Barta's bound for the Heisenberg model on an 18-site fragment of the body-centred cubic lattice

For 18 spins 1/2, H = Σ Sᵢ·Sⱼ over 36 bonds: 1–3, 1–4, 1–6, 1–7, 2–4, 2–5, 2–7, 2–8, 3–9, 3–11, 4–9, 4–10, 4–11, 4–12, 5–10, 5–12, 6–11, 6–13, 7–11, 7–12, 7–13, 7–14, 8–12, 8–14, 9–15, 10–15, 11–15, 11–16, 12–15, 12–16, 13–16, 14–16, 15–17, 15–18, 16–17, 16–18. Bound the lowest energy E with total Sᶻ = 1, and the step from E to the lowest energy with Sᶻ = 2.

Bounds are rounded outwards (lower ones down, upper ones up) unless marked “about”. Errors and the step's range come from the printed bounds.

Rotating the sublattice {3…8,15,16} by π about z (Marshall) makes every exchange element −1/2, so E ≥ min Hψ/ψ for any ψ > 0 on the 43,758 configurations with 8 spins down. By Lieb–Mattis the ground state has spin (10 − 8)/2 = 1, so E is its energy. If a counts antiparallel bonds, ψ = 1 has Hψ/ψ = 9 − a. As a is at most 36 and averages 36×2×8×10/(18×17) = 320/17, −27 ≤ E ≤ −9.823.

Take ψ = tᵃ with t = 1.2. Exchanging an antiparallel bond's spins adds −½t^(the change in a) to the diagonal energy. The worst configuration at 13 of the 24 values of a:
a | configurations | down spins of the worst | Hψ/ψ
36 | 1 | {3…8,15,16} | −9 − ½(4t⁻⁴ + 4t⁻⁵ + 4t⁻⁶ + 12t⁻⁷ + 4t⁻⁸ + 8t⁻¹⁰) ≥ −14.224
31 | 20 | {2…7,15,16} | −6.5 − ½(t⁵ + t⁻² + 2t⁻³ + 2t⁻⁴ + 6t⁻⁵ + 8t⁻⁶ + 5t⁻⁷ + 4t⁻⁸ + 2t⁻¹⁰) ≥ −13.022
29 | 32 | {3,4,5,7,8,11,15,16} | −5.5 − ½(t⁷ + t⁻¹ + t⁻² + 2t⁻³ + 8t⁻⁴ + 8t⁻⁵ + 2t⁻⁶ + 2t⁻⁷ + 4t⁻⁸) ≥ −13.250
27 | 136 | {1,5,7,8,9,11,15,16} | −4.5 − ½(t² + 2t + 1 + 4t⁻¹ + 5t⁻² + 5t⁻³ + 5t⁻⁴ + 3t⁻⁵ + t⁻⁶) ≥ −13.746
25 | 560 | {1,4,5,6,8,11,15,16} | −3.5 − ½(t⁶ + t⁴ + t³ + t² + t + t⁻¹ + 2t⁻² + 6t⁻³ + 6t⁻⁴ + 3t⁻⁵ + 2t⁻⁶) ≥ −13.446
23 | 1588 | {2,3,7,8,10,11,15,16} | −2.5 − ½(t⁵ + t⁴ + t² + 3t + 3 + 3t⁻¹ + 5t⁻² + 2t⁻³ + 3t⁻⁴ + t⁻⁵) ≥ −13.291
21 | 4112 | {3,5,6,7,11,12,15,16} | −1.5 − ½(t⁸ + t⁶ + t⁵ + t + 3 + 6t⁻¹ + 6t⁻² + 2t⁻³) ≥ −13.650
20 | 5636 | {3,5,6,8,11,12,15,16} | −1 − ½(4t⁶ + 4t + 4 + 4t⁻¹ + 4t⁻²) ≥ −14.428
19 | 6972 | {4,6,8,9,11,12,15,16} | −0.5 − ½(2t⁶ + t⁵ + t³ + 3t² + 4t + 4 + 2t⁻¹ + 2t⁻²) ≥ −13.682
17 | 5772 | {1,2,4,7,9,10,13,17} | 0.5 − ½(2t⁶ + 2t⁴ + 3t³ + t² + 5t + 4) ≥ −12.872
15 | 2176 | {1,2,4,5,7,9,12,13} | 1.5 − ½(2t⁶ + t⁵ + 2t⁴ + 4t³ + t² + 3t + 2) ≥ −11.780
13 | 444 | {1,2,4,6,7,10,11,13} | 2.5 − ½(2t⁶ + 3t⁵ + 2t⁴ + 3t³ + 2t + 1) ≥ −10.585
11 | 60 | {1,2,3,4,6,7,9,11} | 3.5 − ½(t⁸ + 2t⁶ + 2t⁵ + t⁴ + 3t³ + t² + t) ≥ −9.074
The other values of a give at least −13.799, so E ≥ −14.428. Raising t worsens the row a = 20, and lowering it a = 36. Numerically, those values of a hold 5.2% and 18% of the true state's weight.

For comparison, H is the sum of the stars of 3 and 6 bonds around {3…8,15,16}, with the minima −(3 + 2)/4 and −(6 + 2)/4, so E ≥ −4×1.25 − 4×2 = −13.

The eigenvector certifies −12.12817 ≤ E ≤ −12.12816. Barta's and Rayleigh's bounds, each optimized, with parameters counted after symmetry and errors relative to that upper end:
  tᵃ (1 parameter, 0.1 s): −14.327 (18%) and −11.575 (4.6%)
  a factor per bond and site (15 parameters, 0.4 s): −13.169 (8.6%) and −11.896 (1.9%)
  + pairs at distance 2 (36 parameters, 1 s): −12.851 (6.0%) and −11.985 (1.2%)
  + all pairs (44 parameters, 1 s): −12.735 (5.0%) and −12.007 (1.0%)
Rayleigh's best t is about 1.241, and at its unrounded value Barta's bound is about −15.7.

With 7 spins down, such functions give [−11.976, −11.244]. So by them alone the step lies between −11.976 + 12.007 = 0.031 and −11.244 + 12.735 = 1.491. That sector's eigenvector certifies [−11.30947, −11.30946], and the two eigenvectors narrow the difference to [0.81869, 0.81871].